Raising a lower bound with dressed operators: one N–O π bond and two lone pairs of the nitronium ion with its N–O3 bond stretched to 1.65 Å

The nitronium ion (NO₂⁺, SMILES O=[N+]=O, with its heavy atoms numbered from the left), with its N–O3 bond stretched from 1.09 to 1.65 Å. Bond lengths in Å: O1–N 1.09. We keep 6 electrons in 4 localized RHF/6-31G* orbitals, and freeze the other 16. Filled in the mean field: 1 = sp(O1), 2 = π(O1–N), 3 = p(O3). Empty: 4 = π*(O1–N).

Let a_p and b_p remove an up and a down electron from orbital p, and E_pq = a_p†a_q + b_p†b_q. Then H = Σ h_pq E_pq + ½ Σ (pq|rs) (E_pq E_rs − δ_qr E_ps) is defined by these rounded integrals, with h_pq = h_qp and (pq|rs) = (qp|rs) = (rs|pq). Any others are set to zero. That can drop small repulsion integrals. With that and the rounding, this H is only a model of the active space. Energies are in millihartree.
h11 = −3878, h22 = −3446, h33 = −2436, h44 = −2839, h23 = 33, h24 = −319, h34 = 109
(11|11) = 929, (11|22) = 621, (11|33) = 185, (11|44) = 516, (22|22) = 658, (22|33) = 237, (22|44) = 590, (33|33) = 756, (33|44) = 305, (44|44) = 614
(12|12) = 67, (13|13) = 2, (14|14) = 55, (23|23) = 6, (24|24) = 177, (34|34) = 39
(11|23) = −35, (11|24) = 204, (11|34) = −61, (22|23) = −12, (22|24) = 70, (22|34) = −67, (33|23) = 2, (33|24) = −52, (33|34) = 107, (44|23) = 7, (44|24) = −33, (44|34) = −60
(12|13) = −10, (12|14) = 59, (13|14) = −9, (23|24) = −31, (23|34) = −2

E₀ is the lowest energy of this finite-basis H for 6 electrons with total spin 0. ⟨H⟩ is linear in the moments γ_pq = ⟨E_pq⟩ and Γ(pq|rs) = ⟨E_pq E_rs⟩ − δ_qr γ_ps, the spin-free one- and two-electron reduced density matrices (RDMs). As H is real, we can take the state to be real, with γ_pq = γ_qp and Γ(pq|rs) = Γ(rs|pq) = Γ(qp|sr). Minimizing ⟨H⟩ over all values of the moments that meet a chosen set of necessary conditions is a semidefinite program, and gives a lower bound (the variational 2-RDM method, or bootstrap).

Our operators are the excitations E_pq, the triplet excitations M_pq = √6 b_p†a_q, the singlet pairs S_pq = b_q a_p + b_p a_q, the triplet pairs T_pq = √6 a_q a_p, the hole pairs S† and T†, and c_p = √2 a_p and c†. The square roots only clear fractions. Averaging a state over all directions of its spin leaves γ and Γ unchanged, so we always do so, for trial states too. Then γ and Γ determine the averages of our operators' products. Normal ordering gives
⟨E_pq†E_rs⟩ = δ_pr γ_qs + Γ(qp|rs)
⟨M_pq†M_rs⟩ = 3δ_pr γ_qs − Γ(qp|rs) − 2Γ(qs|rp)
⟨S_pq†S_rs⟩ = Γ(pr|qs) + Γ(ps|qr)
⟨T_pq†T_rs⟩ = Γ(pr|qs) − Γ(ps|qr)
⟨c_p†c_q⟩ = γ_pq
For holes, replace γ_pq by 2δ_pq − γ_pq, and add 2δ_pq w_rs + 2δ_rs w_pq − δ_ps w_rq − δ_rq w_ps to each Γ(pq|rs), where w = δ − γ.

The N-representability conditions that we impose are:
- Sum rules, two for the number of electrons and one for the total spin: Σ γ_pp = 6, Σ_r Γ(pq|rr) = 5γ_pq and Σ_r Γ(pr|rq) = −γ_pq.
- Box bounds: 0 ≤ γ_pp ≤ 2, 0 ≤ Γ(pp|qq) ≤ 4, and any other γ is within ±1 and Γ within ±2.
- ⟨A†A⟩ ≥ 0 for each single operator A above.
- The square O†O has ⟨O†O⟩ ≥ 0 for every real combination O of the operators in a chosen basis, so that their moment matrix ⟨A†B⟩ is positive semidefinite. It has a block for each type of operator, and the constant 1 counts as type E. Complete blocks give the P (S, T), Q (S†, T†) and G (E, M) conditions. With only two holes, Q alone would already be exact.

This H is small enough to diagonalize, so we do that first. To make a trial state, we take the main kets of the exact lowest state, and optimize and round their amplitudes. This trial state, which we don't normalize, gives an upper bound. In its kets, pq creates the singlet pair a_p†b_q† + a_q†b_p†, and pp creates a_p†b_p†.
ψ = 100|11 22 33⟩ − 18|11 33 44⟩ − 3|11 22 44⟩ − 3|11 24 33⟩ − 2|22 33 44⟩
Its energy is U ≈ −13188.865, and its correlation energy, counted from its first ket, is 34. The orbitals hold 2.00, 1.94, 2.00 and 0.07 electrons, each rounded separately. By the gap we mean U minus the lower bound, and by a gain or loss a rise or fall of the lower bound. We also solve with complete blocks beforehand, and use that bound and E₀ to judge our progress and decide when to stop.

We start with these operators in the basis:
Complete blocks: T
The bound is then −17124.

The solver's cost grows with the size of the moment matrix, so here we add dressed operators: fixed combinations of up to 8 terms, each of which takes only one row. To find candidates, we take the matrix that each block would have if it were complete, as 1 − θ times its value at the minimizer plus θ times its value in ψ. We search it for small submatrices with a negative eigenvalue, and round the lowest eigenvectors of the most promising. There are three ways to use each: imposing only its own square, adding it to the basis as one operator, so that it can mix with the others in its block, and adding each of its terms separately. Each way includes the one before. At each step we try each candidate as one operator, and keep the one that gains most. Afterwards we compare the three ways for the winner and a random sample of the others. Choices are made before rounding, and ties or very near ties are broken arbitrarily. Gains, losses and computed bounds follow from the rounded gaps, so a very small gain or loss shows as zero. Moments, matrix entries, weights and other diagnostics are each rounded from unrounded values, so they can disagree in the last digits, or show as zero when small. Numbers are computed in floating point unless they are called proved. Proved bounds are rounded outwards, and the windows between them come from the printed numbers, as do percentages. By the minimizer we mean the optimal moments, taken near their analytic centre if they aren't unique.

The dual solution is a certificate: it writes ⟨H⟩ as the bound plus nonnegative terms, such as weighted squares. A term's slack is its value in ψ, so the slacks add up to the gap and show where the bound, or ψ, falls short. In a tight certificate, an operator's square can therefore have a large weight only if the operator nearly annihilates ψ. A certificate's split into squares isn't unique, so squares that we quote in different places can come from different splits.

Step 1. The gap is 3935. We try 17 candidates, and show 6.
Terms with most slack, taking at most one from each block: 334(2 + Γ(33|34)) has 668; 280(2 + Γ(11|24)) has 533.
The off-diagonal moments that lower the minimizer's energy most, relative to ψ, are Γ(11|24) = −2 (−0.10 in ψ; coefficient 408 in ⟨H⟩, counting every term with this moment), Γ(33|34) = −2 (0.00 in ψ; coefficient 214 in ⟨H⟩), Γ(24|24) = −2 (−0.35 in ψ; coefficient 177 in ⟨H⟩) and Γ(22|24) = −2 (−0.06 in ψ; coefficient 140 in ⟨H⟩).
The minimizer has Γ(12|12) = −2 (0.01 in ψ; coefficient 67 in ⟨H⟩) and Γ(12|13) = 2 (0.00 in ψ; coefficient −20 in ⟨H⟩). For A = S11†, B = S22† and C = S23†,
⟨A†A⟩ = 4 − 4γ11 + 2Γ(11|11) = 0
⟨A†B⟩ = 2Γ(12|12) = −4, ⟨B†B⟩ = 4 − 4γ22 + 2Γ(22|22) = 0
⟨A†C⟩ = 2Γ(12|13) = 4, ⟨B†C⟩ = −2γ23 + 2Γ(22|23) = 4, ⟨C†C⟩ = 2 − γ22 − γ33 + Γ(22|33) + Γ(23|32) = 0
So O = A + B − C has ⟨O†O⟩ = −24, against 0.2 in ψ.
θ | O | ⟨O†O⟩ | in ψ | gain from its square | as one operator | as separate terms
0.7 | E24 − E32 − 0.9 E23 + 0.8 E11 − 0.7 E33 − 0.7 E44 + 0.6 E42 | −45 | 0.5 | 622 | 622 | 2207
0 | M34 − 0.8 M33 + 0.7 M11 + 0.7 M22 + 0.6 M23 − 0.6 M24 + 0.5 M32 | −77 | 0.1 | 245 | 245 | 2467
0 | M12 − M14 | −12 | <0.1 | 1090 | 1090 | 1090
0 | M33 − M34 + 0.9 M24 | −36 | 0.2 | 520 | 520 | 1040
0.7 | S24 − 0.7 S44 + 0.6 S34 − 0.5 S23 − 0.3 S33 | −18 | 0.9 | 177 | 177 | 1311
0 | S11† + S22† − S23† | −24 | 0.2 | 136 | 136 | 230
We keep M12 − M14. Since M14 puts an electron into the nearly full sp(O1), it nearly annihilates ψ, and its square averages to only 0.0023 there.

Step 2. The gap is 2845. We try 20 candidates, and show 6.
Slack in each block or other part of the certificate, leaving out any that rounds to zero: box bounds 2683, single operators 7, M 1, T 154.
Terms with most slack: 334(2 + Γ(33|34)) has 668; 206(2 + Γ(22|24)) has 400.
The minimizer has Γ(33|34) = −2 (0.00 in ψ; coefficient 214 in ⟨H⟩), γ33 = 1.76, γ34 = 0.30, γ44 = 0.48, Γ(33|33) = 1.52, Γ(33|44) = 0.48 and Γ(34|43) = −0.24. For O = S33† + S34†,
⟨O†O⟩ = [4 − 4γ33 + 2Γ(33|33)] + [2 − γ33 − γ44 + Γ(33|44) + Γ(34|43)] + 2[2Γ(33|34) − 2γ34] = 0.00 + 0.00 − 9.20 = −9.20, against less than 0.01 in ψ.
θ | O | ⟨O†O⟩ | in ψ | gain from its square | as one operator | as separate terms
0 | E23 − E24 + E32 − 0.8 E22 − 0.8 E42 + 0.7 E33 + 0.6 E44 | −51 | 1.1 | 328 | 328 | 1158
0 | E23 − E24 + 0.9 E32 − 0.8 E42 | −20 | 0.8 | 91 | 91 | 447
0.7 | M34 + 0.9 M23 + 0.8 M22 − 0.8 M33 + 0.7 M32 + 0.6 M11 − 0.6 M44 | −85 | 0.1 | 85 | 85 | 1045
0.7 | S24 − 0.6 S23 + 0.5 S11 + 0.5 S22 | −17 | 2.6 | 343 | 343 | 666
0 | S11† + S22† + S24† | −25 | 0.1 | 522 | 522 | 808
0 | S33† + S34† | −9.2 | <0.01 | 761 | 761 | 761
We keep S33† + S34†. Since S34† puts an electron into the nearly full p(O3), it nearly annihilates ψ, and its square averages to about 0 there.

Step 3. The gap is 2084. We try 17 candidates, and show 6.
Terms with most slack: 206(2 + Γ(22|24)) has 400; 177(2 + Γ(24|24)) has 292.
Off the diagonal, the energy is lowered most by Γ(24|24) = −2 (−0.35 in ψ; coefficient 177 in ⟨H⟩), Γ(22|24) = −2 (−0.06 in ψ; coefficient 140 in ⟨H⟩) and Γ(22|34) = 2 (0.00 in ψ; coefficient −134 in ⟨H⟩).
The minimizer has Γ(22|24) = −2 (−0.06 in ψ; coefficient 140 in ⟨H⟩) and Γ(23|42) = 2 (0.00 in ψ; coefficient −62 in ⟨H⟩). For A = M22, B = M24 and C = M34,
⟨A†A⟩ = 3γ22 − 3Γ(22|22) = 0
⟨A†B⟩ = 3γ24 − 3Γ(22|24) = 6.01, ⟨B†B⟩ = 3γ44 − 2Γ(22|44) − Γ(24|42) = 0
⟨A†C⟩ = −Γ(22|34) − 2Γ(23|42) = −6, ⟨B†C⟩ = −2Γ(23|44) − Γ(24|43) = 6, ⟨C†C⟩ = 3γ44 − 2Γ(33|44) − Γ(34|43) = 0.52
So O = A − B + C has ⟨O†O⟩ = −36, against 0.1 in ψ.
θ | O | ⟨O†O⟩ | in ψ | gain from its square | as one operator | as separate terms
0 | E23 − E24 + E32 − 0.8 E42 | −20 | 0.8 | 204 | 204 | 498
0 | M22 − M24 + M34 | −36 | 0.1 | 259 | 259 | 579
0.7 | S24 + 0.7 S22 − 0.7 S23 + 0.6 S11 + 0.6 S44 | −26 | 3.6 | 327 | 327 | 936
0 | S11† + S22† + S24† | −24 | 0.1 | 504 | 504 | 766
0.7 | S11† − S23† + S24† | −24 | <0.1 | 190 | 194 | 408
0 | T12† + T14† | −3.3 | 0 | 47 | 47 | 47
We keep S11† + S22† + S24†.

Step 4. The gap is 1580. We try 18 candidates, and show 4.
Slack by part: box bounds 1477, single operators 6, M 1, S† 4, T 92.
The minimizer has Γ(23|43) = 2 (0.00 in ψ; coefficient −4 in ⟨H⟩) and Γ(23|33) = −2 (0.00 in ψ; coefficient 4 in ⟨H⟩). For A = S23†, B = S24† and C = S33†,
⟨A†A⟩ = 2 − γ22 − γ33 + Γ(22|33) + Γ(23|32) = 0
⟨A†B⟩ = −γ34 + Γ(22|34) + Γ(23|42) = 3.98, ⟨B†B⟩ = 2 − γ22 − γ44 + Γ(22|44) + Γ(24|42) = 0
⟨A†C⟩ = −2γ23 + 2Γ(23|33) = −4, ⟨B†C⟩ = 2Γ(23|43) = 4, ⟨C†C⟩ = 4 − 4γ33 + 2Γ(33|33) = 0
So O = A − B + C has ⟨O†O⟩ = −24, against less than 0.1 in ψ.
θ | O | ⟨O†O⟩ | in ψ | gain from its square | as one operator | as separate terms
0.7 | E23 − E24 + E32 − 0.8 E22 + 0.8 E33 − 0.7 E42 + 0.5 E44 | −48 | 0.9 | 361 | 361 | 908
0.7 | M34 + 0.9 M22 + 0.9 M23 − 0.9 M44 + 0.8 M32 + 0.5 M11 − 0.5 M33 | −87 | 0.1 | 150 | 150 | 440
0 | S24 − 0.8 S23 + 0.7 S34 − 0.6 S33 | −21 | 2.8 | 149 | 149 | 211
0 | S23† − S24† + S33† | −24 | <0.1 | 80 | 247 | 478
We keep E23 − E24 + E32 − 0.8 E22 + 0.8 E33 − 0.7 E42 + 0.5 E44. To see why E22 and E33 go together, note that E22|11 22 33⟩ = E33|11 22 33⟩. So this ket of ψ is annihilated by E22 − E33. Its square averages to 0.13 in ψ, against 3.9 for E22 alone.

Step 5. The gap is 1219. We try 21 candidates, and show 5.
Off the diagonal, the energy is lowered most by Γ(11|24) = −1.42 (−0.10 in ψ; coefficient 408 in ⟨H⟩), Γ(24|24) = −2 (−0.35 in ψ; coefficient 177 in ⟨H⟩), Γ(22|24) = −2 (−0.06 in ψ; coefficient 140 in ⟨H⟩) and Γ(22|34) = 2 (0.00 in ψ; coefficient −134 in ⟨H⟩).
The minimizer has Γ(24|24) = −2 (−0.35 in ψ; coefficient 177 in ⟨H⟩), Γ(24|42) = −0.48 (0.00 in ψ; coefficient 177 in ⟨H⟩), γ22 = 2 and γ44 = 0.48. For O = E24 + 0.7 E42,
⟨O†O⟩ = [γ44 + Γ(24|42)] + 0.49[γ22 + Γ(24|42)] + 1.4Γ(24|24) = 0.00 + 0.74 − 2.80 = −2.06, against 0.53 in ψ.
θ | O | ⟨O†O⟩ | in ψ | gain from its square | as one operator | as separate terms
0 | E24 + 0.7 E42 | −2.1 | 0.53 | 216 | 384 | 408
0.7 | E13 − 0.9 E14 + 0.9 E31 − 0.6 E21 − 0.4 E41 | −19 | 0.3 | 87 | 87 | 291
0.7 | M23 + M32 − 0.7 M22 + 0.6 M11 + 0.6 M24 + 0.6 M33 − 0.5 M44 | −81 | 0.2 | 205 | 205 | 474
0.7 | S34 + 0.9 S44 + 0.8 S24 − 0.5 S23 + 0.4 S33 | −24 | 1.3 | 93 | 93 | 227
0.7 | S34 + 0.9 S44 + 0.8 S24 | −14 | 0.2 | 71 | 71 | 86
We keep E24 + 0.7 E42.

Step 6. The gap is 835. We try 19 candidates, and show 5.
Slack by part: box bounds 666, single operators 4, E 69, S† 4, T 92.
Terms with most slack: 58(2 − Γ(11|23)) has 115; 55(2 + Γ(14|14)) has 108.
The minimizer has Γ(12|13) = 2 (0.00 in ψ; coefficient −20 in ⟨H⟩) and Γ(12|12) = 2 (0.01 in ψ; coefficient 67 in ⟨H⟩). For A = M12, B = M13 and C = M21,
⟨A†A⟩ = 3γ22 − 2Γ(11|22) − Γ(12|21) = 0
⟨A†B⟩ = 3γ23 − 2Γ(11|23) − Γ(12|31) = −6.17, ⟨B†B⟩ = 3γ33 − 2Γ(11|33) − Γ(13|31) = 0
⟨A†C⟩ = −3Γ(12|12) = −6, ⟨B†C⟩ = −3Γ(12|13) = −6, ⟨C†C⟩ = 3γ11 − 2Γ(11|22) − Γ(12|21) = 0.18
So O = A + B + C has ⟨O†O⟩ = −36, against 0.2 in ψ.
θ | O | ⟨O†O⟩ | in ψ | gain from its square | as one operator | as separate terms
0 | M12 + M13 + M21 | −36 | 0.2 | 173 | 181 | 261
0.7 | M23 + M34 + 0.9 M32 + 0.8 M11 − 0.7 M44 | −81 | 0.2 | 105 | 105 | 184
0 | M11 + M23 + M34 + 0.9 M32 | −66 | 0.2 | 136 | 136 | 154
0.7 | S22† − 0.9 S11† − 0.9 S33† + 0.8 S34† + 0.6 S24† | −40 | 0.1 | 35 | 86 | 212
0 | c2† − 0.5 c3† − 0.2 c4† | −0.022 | 0.12 | 1 | 1 | 1
We keep M12 + M13 + M21.

Step 7. The gap is 654. We try 18 candidates, and show 5.
The minimizer has γ23 = 0.139 (0.00 in ψ; coefficient 66 in ⟨H⟩), γ22 = 1.939 and γ33 = 1.80. For O = c2† + 0.6 c3†,
⟨O†O⟩ = [2 − γ22] + 0.36[2 − γ33] − 1.2γ23 = 0.061 + 0.072 − 0.167 = −0.034, against 0.065 in ψ.
θ | O | ⟨O†O⟩ | in ψ | gain from its square | as one operator | as separate terms
0 | E13 − E14 + 0.9 E31 − 0.8 E41 | −20 | 1.2 | 75 | 75 | 209
0 | M23 + M32 − 0.9 M44 + 0.8 M34 + 0.7 M11 + 0.6 M43 | −91 | 2.6 | 73 | 73 | 217
0 | S11† + 0.9 S23† − 0.9 S34† | −19 | <0.1 | 107 | 135 | 207
0 | S11† + S23† | −8.0 | <0.01 | 69 | 120 | 152
0 | c2† + 0.6 c3† | −0.034 | 0.065 | 0 | 0 | 0
We keep S11† + 0.9 S23† − 0.9 S34†.

Step 8. The gap is 519. We try 20 candidates, and show 5.
Terms with most slack: 55(2 + Γ(14|14)) has 108; 39(2 + Γ(34|34)) has 76.
Off the diagonal, the energy is lowered most by Γ(11|24) = −0.81 (−0.10 in ψ; coefficient 408 in ⟨H⟩), Γ(11|34) = 2 (0.00 in ψ; coefficient −122 in ⟨H⟩) and Γ(24|33) = 1.47 (−0.10 in ψ; coefficient −104 in ⟨H⟩).
The minimizer has Γ(13|14) = −1.93 (0.00 in ψ; coefficient −18 in ⟨H⟩) and Γ(34|44) = −2 (0.00 in ψ; coefficient −120 in ⟨H⟩). For A = S11†, B = S34† and C = S44†,
⟨A†A⟩ = 4 − 4γ11 + 2Γ(11|11) = 0
⟨A†B⟩ = 2Γ(13|14) = −3.86, ⟨B†B⟩ = 2 − γ33 − γ44 + Γ(33|44) + Γ(34|43) = 0.24
⟨A†C⟩ = 2Γ(14|14) = −4, ⟨B†C⟩ = −2γ34 + 2Γ(34|44) = −4.45, ⟨C†C⟩ = 4 − 4γ44 + 2Γ(44|44) = 2.89
So O = A + B + 0.8C has ⟨O†O⟩ = −19, against 2.4 in ψ.
θ | O | ⟨O†O⟩ | in ψ | gain from its square | as one operator | as separate terms
0.7 | E44 + 0.9 E34 + 0.8 E24 + 0.4 E42 + 0.4 E43 | −13 | 0.5 | 6 | 25 | 95
0 | M11 + 0.9 M23 + 0.9 M32 − 0.9 M44 + 0.8 M34 + 0.6 M43 | −85 | 2.5 | 38 | 38 | 147
0 | S44 + 0.9 S34 + 0.8 S24 + 0.6 S11 | −26 | 1.6 | 24 | 24 | 136
0 | S11† + S34† + 0.8 S44† | −19 | 2.4 | 37 | 105 | 305
0.7 | S34† + 0.8 S11† + 0.7 S24† + 0.5 S44† | −21 | 1.0 | 40 | 54 | 380
We keep S11† + S34† + 0.8 S44†.

Step 9. The gap is 414. We try 20 candidates, and show 6.
The minimizer has Γ(12|31) = −2 (0.00 in ψ; coefficient −20 in ⟨H⟩), Γ(13|14) = 1.97 (0.00 in ψ; coefficient −18 in ⟨H⟩), γ11 = 2, γ44 = 0.35, Γ(12|14) = 0.57, Γ(12|21) = −1.94, Γ(13|31) = −1.70 and Γ(14|41) = −0.35. For O = E31 − 0.8 E14 + 0.8 E21,
⟨O†O⟩ = [γ11 + Γ(13|31)] + 0.64[γ44 + Γ(14|41)] + 0.64[γ11 + Γ(12|21)] − 1.6Γ(13|14) + 1.6Γ(12|31) − 1.28Γ(12|14) = 0.30 + 0.00 + 0.04 − 3.15 − 3.20 − 0.73 = −6.74, against 0.04 in ψ.
θ | O | ⟨O†O⟩ | in ψ | gain from its square | as one operator | as separate terms
0 | E34 + 0.9 E43 − 0.8 E22 + 0.7 E11 + 0.6 E23 | −14 | 1.6 | 38 | 47 | 300
0 | E31 − 0.8 E14 + 0.8 E21 | −6.7 | 0.04 | 67 | 67 | 97
0 | E32 + 0.9 E34 | −3.3 | <0.01 | 39 | 67 | 106
0 | S11† + S33† + 0.9 S44† | −18 | 2.8 | 66 | 137 | 200
0 | T23† + T34† | −3.4 | 0 | 81 | 81 | 81
0 | c2† + 0.8 c3† | −0.72 | 0.065 | 39 | 39 | 42
We keep S11† + S33† + 0.9 S44†.

Step 10. The gap is 277.0. We try 19 candidates, and show 5.
Slack by part: box bounds 79, single operators 1, E 62, M 3, S† 28, T 104.
Terms with most slack: the square of E24 + 0.7 E42 − 0.17 E23 − 0.17 E32 + … with weight 114 has 62; the square of T34 + 0.54 T23 − 0.46 T24 with weight 27 has 56.
Off the diagonal, the energy is lowered most by Γ(11|24) = −0.58 (−0.10 in ψ; coefficient 408 in ⟨H⟩), Γ(11|23) = 2 (0.00 in ψ; coefficient −70 in ⟨H⟩) and Γ(22|34) = 0.95 (0.00 in ψ; coefficient −134 in ⟨H⟩).
The minimizer has Γ(12|41) = 1.00 (0.05 in ψ; coefficient 118 in ⟨H⟩) and Γ(11|24) = −0.58 (−0.10 in ψ; coefficient 408 in ⟨H⟩). For A = T12† and B = T14†,
⟨A†A⟩ = 6 − 3γ11 − 3γ22 + Γ(11|22) − Γ(12|21) = 0
⟨A†B⟩ = −3γ24 + Γ(11|24) − Γ(12|41) = −1.89, ⟨B†B⟩ = 6 − 3γ11 − 3γ44 + Γ(11|44) − Γ(14|41) = 0
So O = A + B has ⟨O†O⟩ = −3.8, against 0 in ψ.
θ | O | ⟨O†O⟩ | in ψ | gain from its square | as one operator | as separate terms
0.7 | S24 − 0.8 S44 − 0.6 S34 − 0.3 S33 − 0.2 S22 | −6.9 | 0.37 | 8.8 | 8.8 | 22.8
0.7 | S24 − 0.8 S44 − 0.7 S34 | −4.4 | 0.09 | 11.4 | 11.4 | 18.6
0.7 | S33† + 0.7 S22† − 0.6 S24† + 0.2 S44† | −10 | <0.1 | 5.8 | 20.1 | 137.6
0 | T12† + T14† | −3.8 | 0 | 75.8 | 75.8 | 75.8
0 | T12† − T13† | −4.7 | 0 | 69.2 | 69.2 | 69.2
We keep T12† + T14†.

Step 11. The gap is 201.2. We try 20 candidates, and show 5.
The minimizer has Γ(23|43) = 2 (0.00 in ψ; coefficient −4 in ⟨H⟩), γ33 = 1.96, γ44 = 0.08, Γ(22|33) = 3.92, Γ(23|32) = −1.96, Γ(33|44) = 0.11 and Γ(34|43) = −0.02. For O = M23 + M34,
⟨O†O⟩ = [3γ33 − 2Γ(22|33) − Γ(23|32)] + [3γ44 − 2Γ(33|44) − Γ(34|43)] − 6Γ(23|43) = 0.00 + 0.04 − 12.00 = −11.96, against 0.2 in ψ.
θ | O | ⟨O†O⟩ | in ψ | gain from its square | as one operator | as separate terms
0 | E23 + E32 − 0.6 E11 | −7.3 | 1.5 | 16.9 | 22.0 | 103.5
0.7 | E23 + 0.9 E32 − 0.7 E34 − 0.6 E11 + 0.5 E22 − 0.3 E43 | −13 | 0.3 | 15.3 | 19.5 | 140.4
0 | M23 + M34 | −12 | 0.2 | 8.4 | 8.4 | 8.4
0.7 | S24 − S34 | −2.8 | 0.07 | 5.3 | 5.3 | 5.3
0 | T12† − T13† | −3.8 | 0 | 47.4 | 60.9 | 60.9
We keep T12† − T13†.

If a square averages to −v at the minimizer, forcing it up to zero should raise the bound by about kv²/2, where k is its stiffness. A new operator often gains more than that, since it allows other squares too. One extra solve gives the stiffness of every square: 1/k = gᵀ(∇²Φ)⁻¹g, where g is the gradient of that average with respect to the independent moments, and Φ = −μ Σ log det is the interior-point solver's barrier, summed over the blocks and scalar inequalities, at the central path's point with μ = gap/200. These estimates can be a poor guide, so we leave them out at steps where box bounds account for much of the gap.

Step 12. The gap is 140.3. We try 18 candidates, and show 5.
Terms with most slack: the square of E24 + 0.7 E42 − 0.19 E23 − 0.19 E32 + … with weight 107 has 58; the square of T14 + 0.11 T12 − 0.06 T13 with weight 87 has 22; 10(2 − Γ(22|34)) has 20.
The minimizer has Γ(23|23) = −1.87 (0.01 in ψ; coefficient 6 in ⟨H⟩) and Γ(22|34) = 2 (0.00 in ψ; coefficient −134 in ⟨H⟩). For A = M23, B = M24 and C = M32,
⟨A†A⟩ = 3γ33 − 2Γ(22|33) − Γ(23|32) = 0.05
⟨A†B⟩ = 3γ34 − 2Γ(22|34) − Γ(23|42) = −5.33, ⟨B†B⟩ = 3γ44 − 2Γ(22|44) − Γ(24|42) = 0.02
⟨A†C⟩ = −3Γ(23|23) = 5.61, ⟨B†C⟩ = −3Γ(23|24) = 3.60, ⟨C†C⟩ = 3γ22 − 2Γ(22|33) − Γ(23|32) = 0
So O = A + 0.9B − 0.9C has ⟨O†O⟩ = −25, against 0.4 in ψ.
θ | O | ⟨O†O⟩ | in ψ | k | kv²/2 | gain from its square | as one operator | as separate terms
0.7 | E23 + 0.8 E22 − 0.8 E34 − 0.7 E11 + 0.7 E32 | −17 | 0.2 | 0.32 | 46 | 29.8 | 38.6 | 80.5
0 | M23 + 0.9 M24 − 0.9 M32 | −25 | 0.4 | 0.072 | 23 | 11.9 | 11.9 | 34.0
0 | S22† − S24† + 0.9 S23† + 0.9 S33† + 0.7 S11† | −34 | 0.2 | 0.062 | 36 | 19.6 | 51.6 | 136.4
0.7 | S24† − 0.7 S33† − 0.6 S23† | −10 | <0.1 | 0.42 | 21 | 9.4 | 51.8 | 136.4
0 | S23† − S24† | −7.1 | <0.01 | 2.6 | 66 | 24.0 | 93.2 | 136.4
We keep S23† − S24†.

Step 13. The gap is 47.1. We try 21 candidates, and show 6.
Terms with most slack: the square of S44† + 0.96 S33† − 0.76 S24† + 0.71 S34† + … with weight 8.6 has 28; the square of E24 + 0.7 E42 − 0.26 E23 − 0.26 E32 + … with weight 18 has 10.
The minimizer has γ23 = 0.16 (0.00 in ψ; coefficient 66 in ⟨H⟩), γ22 = 1.89, γ24 = −0.10, γ33 = 2, γ34 = −0.20 and γ44 = 0.25. For O = c3† + 0.7 c2† − 0.1 c4†,
⟨O†O⟩ = [2 − γ33] + 0.49[2 − γ22] + 0.01[2 − γ44] − 1.4γ23 + 0.2γ34 + 0.14γ24 = 0.00 + 0.05 + 0.02 − 0.22 − 0.04 − 0.01 = −0.20, against 0.046 in ψ.
θ | O | ⟨O†O⟩ | in ψ | k | kv²/2 | gain from its square | as one operator | as separate terms
0.7 | M44 − 0.8 M23 + 0.8 M24 − 0.8 M34 − 0.7 M33 | −11 | 0.2 | 0.34 | 21 | 14.0 | 14.0 | 33.0
0 | S44 − 0.8 S24 − 0.5 S23 + 0.3 S11 | −3.7 | 0.90 | 19 | 130 | 16.1 | 16.1 | 21.4
0 | S24 − 0.9 S44 | −2.2 | 0.07 | 13 | 31 | 18.7 | 18.7 | 19.5
0 | S23† + S24† − 0.9 S33† − 0.7 S11† + 0.6 S22† − 0.6 S44† | −8.9 | 1.6 | 0.53 | 21 | 19.3 | 43.2 | 43.2
0.7 | S33† − 0.8 S23† − 0.8 S24† − 0.6 S22† + 0.5 S11† | −5.4 | 0.01 | 0.51 | 7.4 | 10.0 | 43.2 | 43.2
0 | c3† + 0.7 c2† − 0.1 c4† | −0.20 | 0.046 | 240 | 4.8 | 2.9 | 2.9 | 3.2
We keep S23† + S24† − 0.9 S33† − 0.7 S11† + 0.6 S22† − 0.6 S44†.

Step 14. The gap is 3.90. We try 16 candidates, and show 5.
Terms with most slack: the square of M14 + 0.58 M13 + 0.58 M21 − 0.42 M12 with weight 26 has 2.2; the square of S11† + 0.33 S22† − 0.31 S23† + 0.13 S44† + … with weight 119 has 1.6.
The minimizer has Γ(13|41) = 0.087 (0.00 in ψ; coefficient −18 in ⟨H⟩), γ33 = 2.00, γ34 = −0.036, γ44 = 0.08, Γ(13|31) = −1.99 and Γ(14|41) = −0.07. For O = E13 − E14,
⟨O†O⟩ = [γ33 + Γ(13|31)] + [γ44 + Γ(14|41)] − 2[γ34 + Γ(13|41)] = 0.010 + 0.010 − 0.102 = −0.082, against 0.0015 in ψ.
θ | O | ⟨O†O⟩ | in ψ | k | kv²/2 | gain from its square | as one operator | as separate terms
0 | E13 − E14 | −0.082 | 0.0015 | 790 | 2.7 | 0.42 | 0.42 | 0.42
0 | E34 + 0.6 E44 − 0.5 E24 − 0.4 E11 + 0.4 E22 + 0.4 E32 − 0.1 E42 | −0.13 | 0.010 | 750 | 6.3 | 1.86 | 2.15 | 3.36
0.7 | E34 − 0.5 E24 + 0.5 E44 − 0.4 E11 + 0.4 E22 − 0.1 E42 | −0.10 | 0.006 | 1100 | 5.5 | 2.10 | 2.23 | 3.22
0 | M13 + M14 | −0.24 | 0.005 | 210 | 6.0 | 2.28 | 3.37 | 3.67
0.7 | S44 + 0.4 S34 + 0.18 S22 + 0.03 S11 | −0.058 | 0.015 | 3500 | 5.9 | 1.43 | 1.43 | 1.56
We keep M13 + M14.

Step 15. The gap is 0.528. We try 14 candidates, and show 5.
The minimizer has Γ(11|23) = 0.0030 (0.0000 in ψ; coefficient −70 in ⟨H⟩). For A = S12† and B = S13†,
⟨A†A⟩ = 2 − γ11 − γ22 + Γ(11|22) + Γ(12|21) = 0
⟨A†B⟩ = −γ23 + Γ(11|23) + Γ(12|31) = 0.0024, ⟨B†B⟩ = 2 − γ11 − γ33 + Γ(11|33) + Γ(13|31) = 0
So O = A − B has ⟨O†O⟩ = −0.0048, against 0 in ψ.
θ | O | ⟨O†O⟩ | in ψ | k | kv²/2 | gain from its square | as one operator | as separate terms
0 | E14 + 0.8 E12 − 0.8 E13 + 0.4 E31 − 0.1 E21 + 0.04 E41 | −0.0058 | 0.00061 | 18000 | 0.30 | 0.088 | 0.088 | 0.366
0.7 | M11 + M34 − 0.03 M43 | −0.013 | <0.0001 | 2200 | 0.19 | 0.045 | 0.045 | 0.045
0 | S44 − 0.5 S24 + 0.166 S22 + 0.07 S34 + 0.03 S11 + 0.024 S33 − 0.005 S23 | −0.00024 | 0.0024 | 240000 | 0.007 | 0.008 | 0.008 | 0.010
0 | S12† + S14† | −0.0032 | 0 | 57000 | 0.29 | 0.366 | 0.366 | 0.366
0 | S12† − S13† | −0.0048 | 0 | 18000 | 0.21 | 0.073 | 0.073 | 0.073
We keep S12† + S14†.

With 15 dressed operators, the bound is −13189.027 and the gap is 0.162. We stop here, because the gap meets our target of 0.398. We did try 11 more candidates, which would have gained up to 0.048, but we leave them out. The operators' squares alone would leave a gap of 418, and their separate terms (23 operators) would leave 0.129.
For comparison, a greedy search with up to 15 plain operators picks these, with the gap after each: M12 and M14 → 2845; S33† and S34† → 2084; M21 → 1722; M31 → 1473; S22†, S23† and S24† → 685; S44† → 273.0; S11† → 127.5; T12† and T14† → 15.10; T13† → 3.92; M13 → 0.183.

Completing every block, which gives all of P, Q and G, would leave a gap of 0.114. Adding the T1 and T2 conditions as well, ⟨O†O + OO†⟩ ≥ 0 for every cubic O, would leave 0.114.

The sum-of-squares certificate for the conditions that we chose, rounded to rational numbers and verified in exact arithmetic, proves E₀ ≥ −13189.027. These are some of its main squares:
weight | operator | slack
270 | S33† + 0.59 S34† − 0.07 S11† − 0.07 S22† + … | 0.001
198 | S23† − 0.75 S24† + 0.33 S11† + 0.25 S22† + … | 0.018
169 | S11† + 0.83 S22† + 0.83 S24† + 0.15 S44† + … | 0.024
148 | S23† − 0.82 S11† + 0.79 S24† + 0.05 S34† + … | 0.039
147 | S11† − 0.92 S22† + 0.36 S23† + 0.23 S24† + … | 0.018
85 | S34† − 0.91 S33† + 0.09 S11† + … | 0.033
Note that S22†|11 33 44⟩ = S44†|11 22 33⟩. These kets have amplitudes −18 and 100 in ψ, so they cancel in S22† + 0.18 S44†. Its square averages to 0 in ψ, against 0.13 for S22† alone.

With the trial state, we have proved −13189.027 ≤ E₀ ≤ −13188.864, a window of 0.163, or 0.48% of ψ's correlation energy. Our earlier diagonalization gave E₀ ≈ −13188.979, so the lower bound is off by 0.048 and the upper by 0.115.